An off-centre donor in a parabolic well and a parallel magnetic field

The confinement has ω_x = 0.25, and B = 1 lies along z. In effective atomic units and without spin, H = ½(p + A)² + 0.03125(x − 2)² − 1/r, with A = (0, x, 0). Enclose E, the lowest level with even parity under z → −z, in the 3D continuum.

Bounds, including intermediate ones, are rounded outwards (lower ones down, upper ones up). Gaps and percentages come from the printed numbers.

Expanded, H = H₀ − 1/r with H₀ = ½p² + 0.53125x² − 0.125x + x p_y + 0.125. Its normal modes have Ω⁴ − 1.0625Ω² = 0, or Ω = 0 and 1.0308, and motion along z is free. So its spectrum in the sector starts at E₀ ≈ 0.5154.

By the diamagnetic inequality, 0.475(p + A)² − 1/r ≥ −0.5/0.95. The rest of H is at least 0.0374, so E ≥ −0.4890. Giving 0.026p² to the attraction puts its level n = 1 at −0.5/0.052. Then H₀ − 0.026p² has Ω⁴ − 1.0073Ω² = 0, or Ω = 0 and 1.0036; and a classical minimum of −26/29, so it's at least −0.3948. Together, E ≥ −10.0102. From above, the trial function e^(−λr) with nℓ, m = 1s, 0 has ⟨H⟩ = 0.5λ² − λ + 0.125 + 0.53125/λ², and λ = 1.4 gives E ≤ −0.0239.

To prove E ≥ ε, show that H − ε has no negative eigenvalue. For a share t of the kinetic energy, write H − ε = [t(p² + λ²)/2 − 1/r] + W. The bracket is diagonal in the Sturmians, which are Coulomb functions with the common exponent λ and ⟨1/r⟩ = 1. Its entries are tλn − 1, with n = radial nodes + ℓ + 1, so only the first few are negative. If W ≥ 0, then W ≥ WP(PWP)⁻¹PW for any projector P (Aronszajn), and with P on a few Sturmians that leaves a finite matrix. For one function φ, with w = ⟨s, Wφ⟩ on each Sturmian s, the determinant changes sign, so that one negative eigenvalue is lifted, if ⟨φ, Wφ⟩ + Σw²/(tλn − 1) < 0. Sturmians left out of a table have w = 0.

Take t = 0.051, λ = 12 and ε = −4. Then H₀ − 0.0255p² has Ω⁴ − 1.00831Ω² = 0, or Ω = 0 and 1.00415; and a classical minimum of −102/133, so it's at least −0.26485. That is at least ε + tλ²/2 = −0.328, so W ≥ 0. For the single Sturmian φ with nℓ, m = 1s, 0,
  Wφ = [11.388/r − 67.875 + 0.53125x² − 0.125x + x p_y]φ.
The table has each operator's element between s and φ at λ = 1. By scaling, w is their sum with the weights −67.875/12 ≈ −5.6563, 0.53125/12³ ≈ 3.0744e-4, −0.125/12² ≈ −8.6806e-4 and 1/12 ≈ 0.083333, plus 11.388 for s = φ.
s (nℓ, m) | overlap | x² | x | x p_y | w | tλn − 1 | w²/(tλn − 1)
1s, 0 | 1 | 1 | 0 | 0 | 5.732 | −0.388 | −84.68
2s, 0 | −√2/2 | −3√2/2 | 0 | 0 | 3.999 | 0.224 | 71.39
2p, 1 | 0 | 0 | −1 | 0 | 8.681e-4 | 0.224 | 3.4e-6
2p, −1 | 0 | 0 | 1 | 0 | −8.681e-4 | 0.224 | 3.4e-6
3s, 0 | 0 | √3 | 0 | 0 | 5.325e-4 | 0.836 | 3.4e-7
3p, 1 | 0 | 0 | 1/2 | 0 | −4.340e-4 | 0.836 | 2.3e-7
3p, −1 | 0 | 0 | −1/2 | 0 | 4.340e-4 | 0.836 | 2.3e-7
3d, 2 | 0 | 3/2 | 0 | 1/2 | 0.04213 | 0.836 | 0.0021
3d, 0 | 0 | −√6/2 | 0 | 0 | −3.765e-4 | 0.836 | 1.7e-7
3d, −2 | 0 | 3/2 | 0 | −1/2 | −0.04121 | 0.836 | 0.0020
4s, 0 | 0 | −1/2 | 0 | 0 | −1.537e-4 | 1.448 | 1.6e-8
4d, 2 | 0 | −√6/4 | 0 | 0 | −1.883e-4 | 1.448 | 2.4e-8
4d, 0 | 0 | 1/2 | 0 | 0 | 1.537e-4 | 1.448 | 1.6e-8
4d, −2 | 0 | −√6/4 | 0 | 0 | −1.883e-4 | 1.448 | 2.4e-8
The last column and ⟨φ, Wφ⟩ = 5.732 add up to −7.6 < 0. That lifts the bracket's only negative entry, so E ≥ −4.

Now P takes all Sturmians with n ≤ N. The upper bound is Rayleigh–Ritz's in the same shells, with its own λ, and both are checked in interval arithmetic.
N | functions | λ | t | lower | upper | gap/binding | seconds, given λ
1 | 1 | 12 | 0.051 | −4.0 | −0.02 | 5.5 | 0.01
2 | 4 | 9 | 0.049 | −2.1 | −0.05 | 2.9 | 0.02
3 | 10 | 8 | 0.043 | −1.4 | −0.16 | 1.7 | 0.02
5 | 35 | 6 | 0.042 | −0.60 | −0.193 | 0.57 | 0.02
7 | 84 | 4 | 0.046 | −0.291 | −0.1998 | 0.13 | 0.04
10 | 220 | 4 | 0.044 | −0.2087 | −0.20152 | 0.010 | 0.2
14 | 560 | 4 | 0.044 | −0.20198 | −0.20174 | 3.3e-4 | 1
With E₀ ≈ 0.515388, the binding energy obeys 0.71712 ≤ E₀ − E ≤ 0.71737, and relative gaps use its lower end. The earlier lower bounds fall short of the best upper one by 40% (diamagnetic inequality), 1370% (shared kinetic energy) and 530% (one-function projection). For a host like ZnSe (mass 0.16, permittivity 9) the energy unit is 53.8 meV, so this level lies about 38.6 meV below E₀ at 74.3 T.

Perturbation theory from −1/2 adds 0.65625 at first order, and −1.011 (ℓ = 0), −9/256 (ℓ = 1) and −1829/1536 (ℓ = 2) at second order. Its total, −2.08, is below the best lower bound by 262% of the binding energy.

Keeping only the lowest angular momenta, at N = 10 and the same λ, with t searched afresh:
max ℓ | its weight in ψ at N = 14 (uncertified) | lower | upper
0 | 0.8923 | none found | −0.056
1 | 0.0190 | none found | −0.063
2 | 0.0760 | none found | −0.181
3 | 0.0038 | −0.82 | −0.183
4 | 0.0072 | −0.268 | −0.1983

The best Ritz function's moments (uncertified), with the first trial's in brackets, are ⟨1/r⟩ ≈ 1.19 (1.40), ⟨x²⟩ ≈ 0.562 (0.510), ⟨y²⟩ ≈ 0.547 (0.510), ⟨z²⟩ ≈ 0.760 (0.510), ⟨x⟩ ≈ 0.192 (0) and ⟨L_z⟩ ≈ −0.0279 (0).

Varying the offset, which leaves E₀ the same:
offset | binding at least | at most
0.2 | 0.82927 | 0.82983
1.2 | 0.78954 | 0.79024
2 | 0.71712 | 0.71737
2.6 | 0.6392 | 0.6420